H₄³⁺ as a centred triangle: a lower bound from the local energy, built term by term

An electron moves around these fixed nuclei, with positions (x, y, z) in bohr:
  1: charge 1 at (0, 0, 0)
  2: charge 1 at (3.6, 0, 0)
  3: charge 1 at (−1.8, 3.12, 0)
  4: charge 1 at (−1.8, −3.12, 0)
E is the ground-state energy. In atomic units, without the constant repulsion between the nuclei, H = −∇²/2 + V, where V is the sum over the nuclei of −(charge)/(distance from the nucleus). Write Δ for ∇².
A variational calculation with many Gaussians gives E ≈ −1.3470 (computed). The task is to prove a lower bound without a basis set.

Terms that are alike share a coefficient, and are written as sums:
  Σ is over all the nuclei
  Σ_A is over nucleus 1
  Σ_B is over nuclei 2, 3 and 4
  Σ_K is over the pairs (1, 2), (1, 3) and (1, 4), 3.6 apart
Inside a sum, a is the electron's distance from the first nucleus and b from the second. So |∇a| = 1 and Δa = 2/a, and c = ∇a·∇b is the cosine of the angle between the directions to the two nuclei. Also r² = x² + y² + z².

The local energy of φ = exp(−S) is
  W = Hφ/φ = V + ΔS/2 − |∇S|²/2.
For any state ψ, integration by parts gives ⟨ψ|H − W|ψ⟩ = ∫|∇ψ − ψ∇φ/φ|²/2 ≥ 0, so E ≥ inf W (Barta's inequality). Here S must be finite inside the region. It may have cusps, but no kink across a surface, which would add a delta function to W. W is concave in the coefficients of S, so optimizing them is a convex problem with one constraint for each configuration, and only a few constraints are active. Adding a multiple of f to S changes W at the rate Δf/2 − ∇S·∇f. It can raise the best bound by at most its coefficient times the sum of these rates, weighted by the active constraints' Lagrange multipliers. Limits are for ε → 0⁺. Where W diverges, the constraint is that its leading coefficient is not negative, and the rates are those of that coefficient. The rates use the printed coefficients. Multipliers and optimized values are only computed. The multipliers add up to 1, apart from those where W diverges, and negligible ones are left out. “Proved” means that W ≥ the bound was verified for all configurations by interval arithmetic on boxes, with 1/r as a coordinate far away, and with each pole bounded through its coefficient. Proved bounds are rounded down, and the gaps and their percentages come from the bounds and E as printed.

Start with S = α Σ_A(a) + β Σ_B(a), a product of orbitals on all the nuclei. W's poles at the nuclei must not be negative, so α ≥ 1 and β ≥ 1. But far away all the ∇a are parallel, so |∇S|² tends to at least 16, and the best bound is only −8. S needs each cusp only near its own nucleus.

Each new term comes from a scan of simple ones, with additive constants sized from the variational calculation. Every candidate in turn is added, with all the coefficients roughly optimized, and one is picked by how close its bound comes to the computed E, with a penalty for a long formula. The other candidates shown are sampled afterwards, favouring those that gain, but leaving out any that beat it or nearly tie. Pairs of the candidates shown are tried too, though some may be skipped. A pair is kept only if it looks clearly better than those tried that include the term picked and have no tiny coefficient. The search also tries dropping a term that it added earlier. These tries are reported only when they are adopted.

Round 1. About 100 candidates are tried for a term γf, including these:
  f = ln(2 Σ_A(exp(−a)) + Σ_B(exp(−a))).
  f = 1/Σ(1/(3 + a)), for which, with m for the sum, ∇m = Σ((−1/(3 + a)²)∇a), Δm = Σ(2/(3 + a)³ − 2/(a(3 + a)²)) and Δf = 2|∇m|²/m³ − Δm/m².
  f = (x³ − 3xy²)/(5 + r²)³, Δf = −54x³/(5 + r²)⁴ + 162xy²/(5 + r²)⁴ + 48r²x³/(5 + r²)⁵ − 144r²xy²/(5 + r²)⁵.
  f = ln(Σ(1/(5 + a)⁴)), for which, with m for the sum, ∇m = Σ((−4/(5 + a)⁵)∇a), Δm = Σ(20/(5 + a)⁶ − 8/(a(5 + a)⁵)) and Δf = Δm/m − |∇m|²/m².
With all the coefficients optimized again:
  f | best γ | bound
  ln(2 Σ_A(exp(−a)) + Σ_B(exp(−a))) | −0.94 | −1.39
  1/Σ(1/(3 + a)) | 5.9 | −1.51
  (x³ − 3xy²)/(5 + r²)³ | no gain (meaning under about 1% of what is left to gain)
  ln(Σ(1/(5 + a)⁴)) | −1.7 | −1.51
Keep ln(2 Σ_A(exp(−a)) + Σ_B(exp(−a))), so that S = α Σ_A(a) + β Σ_B(a) + γ ln(2 Σ_A(exp(−a)) + Σ_B(exp(−a))).
With γ = −0.95, β = 0.115 and α = 0.09, E ≥ −1.396 is proved, which leaves a gap of 0.049 to the computed E.

Round 2. About 100 candidates are tried for a term δf, including these:
  f = Σ_B(√(5 + a²)), Δf = Σ_B(3/√(5 + a²) − a²/((5 + a²)√(5 + a²))).
  f = Σ_K(ab/(a + b)), Δf = Σ_K(2a/(b(a + b)) + 2b/(a(a + b)) + 2c/(a + b) − 2a(2 + c)/(a + b)² − 2b(2 + c)/(a + b)² + 4ab(1 + c)/(a + b)³).
  f = ln(1.5 Σ_A(exp(−1.2a)) + Σ_B(exp(−1.2a))).
  f = Σ_A(ln(1 + a)), Δf = Σ_A(2/(a(1 + a)) − 1/(1 + a)²).
  f = z²/(2 + r²)², Δf = 2/(2 + r²)² − 28z²/(2 + r²)³ + 24r²z²/(2 + r²)⁴.
  f = ln(0.5 Σ_A(exp(−1.2a)) + Σ_B(exp(−1.2a))).
With all the coefficients optimized again:
  f | best δ | bound
  Σ_B(√(5 + a²)) | −0.27 | −1.390
  Σ_K(ab/(a + b)) | 0.047 | −1.379
  ln(1.5 Σ_A(exp(−1.2a)) + Σ_B(exp(−1.2a))) | 0.82 | −1.370
  Σ_A(ln(1 + a)) | 0.12 | −1.379
  z²/(2 + r²)² | 0.060 | −1.392
  ln(0.5 Σ_A(exp(−1.2a)) + Σ_B(exp(−1.2a))) | no gain
Keep ln(1.5 Σ_A(exp(−1.2a)) + Σ_B(exp(−1.2a))), so that S = α Σ_A(a) + β Σ_B(a) + γ ln(2 Σ_A(exp(−a)) + Σ_B(exp(−a))) + δ ln(1.5 Σ_A(exp(−1.2a)) + Σ_B(exp(−1.2a))).
With δ = 0.8, γ = −1.96, β = 0.094 and α = 0.053, E ≥ −1.371 is proved, which leaves a gap of 0.024.

Round 3. About 90 candidates are tried for a term ηf, including these:
  f = Σ_A(1/(2 + a²)), Δf = Σ_A(8a²/(2 + a²)³ − 6/(2 + a²)²).
  f = 1/Σ(a), for which, with m for the sum, ∇m = Σ((1)∇a), Δm = Σ(2/a) and Δf = 2|∇m|²/m³ − Δm/m².
  f = Σ_K(1/(a² + b²)), Δf = Σ_K(−12/(a² + b²)² + 8a²/(a² + b²)³ + 8b²/(a² + b²)³ + 16abc/(a² + b²)³).
  f = Σ_B(a²/(5 + a)), Δf = Σ_B(6/(5 + a) − 6a/(5 + a)² + 2a²/(5 + a)³).
  f = z²/(5 + r²)², Δf = 2/(5 + r²)² − 28z²/(5 + r²)³ + 24r²z²/(5 + r²)⁴.
  f = ln(Σ(1/(1 + a²))), for which, with m for the sum, ∇m = Σ((−2a/(1 + a²)²)∇a), Δm = Σ(8a²/(1 + a²)³ − 6/(1 + a²)²) and Δf = Δm/m − |∇m|²/m².
  f = Σ_B(√(0.5 + a²)), Δf = Σ_B(3/√(0.5 + a²) − a²/((0.5 + a²)√(0.5 + a²))).
With all the coefficients optimized again:
  f | best η | bound
  Σ_A(1/(2 + a²)) | 0.060 | −1.3662
  1/Σ(a) | 5.4 | −1.3638
  Σ_K(1/(a² + b²)) | 0.19 | −1.3657
  Σ_B(a²/(5 + a)) | 0.061 | −1.3685
  z²/(5 + r²)² | −0.15 | −1.3664
  ln(Σ(1/(1 + a²))) | 0.021 | −1.3665
  Σ_B(√(0.5 + a²)) | −0.038 | −1.3691
Keep 1/Σ(a), so that S = α Σ_A(a) + β Σ_B(a) + γ ln(2 Σ_A(exp(−a)) + Σ_B(exp(−a))) + δ ln(1.5 Σ_A(exp(−1.2a)) + Σ_B(exp(−1.2a))) + η/Σ(a).
With η = 5, δ = 0.9, γ = −2.092, β = 0.122 and α = 0.086, E ≥ −1.3643 is proved, which leaves a gap of 0.017.
At the optimum, the active constraints are:
  (1) (0.58, 1, 0.56), 1.3 from nucleus 1: multiplier 0.78
  (2) (2.3, 0, 0), 1.3 from nucleus 2: multiplier 0.14
  (3) (4.6, 0, 0), 1.0 from nucleus 2: multiplier 0.08
  (4) (ε, 0, 0), on nucleus 1: εW → α − 0.961γ − 1.17δ − 0.00857η − 1 (to three digits), multiplier 0.23

Round 4. About 80 candidates are tried for a term ζf, including these:
  f = ln(0.7 Σ_A(exp(−2a)) + Σ_B(exp(−2a))).
  f = (x³ − 3xy²)/(5 + r²)³.
  f = Σ_K(ab/(0.5 + a + b)), Δf = Σ_K(2a/(b(0.5 + a + b)) + 2b/(a(0.5 + a + b)) + 2c/(0.5 + a + b) − 2a(2 + c)/(0.5 + a + b)² − 2b(2 + c)/(0.5 + a + b)² + 4ab(1 + c)/(0.5 + a + b)³).
  f = Σ_K(1/(a + b)), Δf = Σ_K(−2/(a(a + b)²) − 2/(b(a + b)²) + 4(1 + c)/(a + b)³).
  f = Σ_B(ln(0.5 + a)), Δf = Σ_B(2/(a(0.5 + a)) − 1/(0.5 + a)²).
With all the coefficients optimized again:
  f | rates at (1), (2), (3), (4) | weighted sum | best ζ | bound
  ln(0.7 Σ_A(exp(−2a)) + Σ_B(exp(−2a))) | 0.58, −1.2, 0.78, −2.0 | −0.11 | −0.074 | −1.3578
  (x³ − 3xy²)/(5 + r²)³ | 0.022, −0.016, 0.0015, 0 | 0.015 | 0.13 | −1.3620
  Σ_K(ab/(0.5 + a + b)) | −0.570, 0.299, −1.56, 2.63 | 0.077 | 0.0051 | −1.3636
  Σ_K(1/(a + b)) | 0.061, −0.083, 0.11, −0.23 | −0.0081 | no gain
  Σ_B(ln(0.5 + a)) | −0.0079, 0.38, −0.79, 0 | −0.016 | −0.019 | −1.3635
Keep ln(0.7 Σ_A(exp(−2a)) + Σ_B(exp(−2a))), so that S = α Σ_A(a) + β Σ_B(a) + γ ln(2 Σ_A(exp(−a)) + Σ_B(exp(−a))) + δ ln(1.5 Σ_A(exp(−1.2a)) + Σ_B(exp(−1.2a))) + η/Σ(a) + ζ ln(0.7 Σ_A(exp(−2a)) + Σ_B(exp(−2a))).
With ζ = −0.075, η = 6.5, δ = 1.5, γ = −2.695, β = 0.123 and α = 0.0706, E ≥ −1.358 is proved, which leaves a gap of 0.011.

So far, S = 0.0706 Σ_A(a) + 0.123 Σ_B(a) − 2.695 ln(2 Σ_A(exp(−a)) + Σ_B(exp(−a))) + 1.5 ln(1.5 Σ_A(exp(−1.2a)) + Σ_B(exp(−1.2a))) + 6.5/Σ(a) − 0.075 ln(0.7 Σ_A(exp(−2a)) + Σ_B(exp(−2a)))
gives E ≥ −1.358. The gap is 0.82% of the binding energy, −E.

The search went further. Those steps are left out, as each gained little or was not proved, but they did lead to a better bound. The best one proved is E ≥ −1.3578, which leaves a gap of 0.011, and comes from
  S = 0.075 Σ_A(a) + 0.125 Σ_B(a) − 2.672 ln(2 Σ_A(exp(−a)) + Σ_B(exp(−a))) + 1.48 ln(1.5 Σ_A(exp(−1.2a)) + Σ_B(exp(−1.2a))) + 6.6/Σ(a) − 0.073 ln(0.7 Σ_A(exp(−2a)) + Σ_B(exp(−2a))) + 0.01 Σ_B(1/(0.5 + a²)).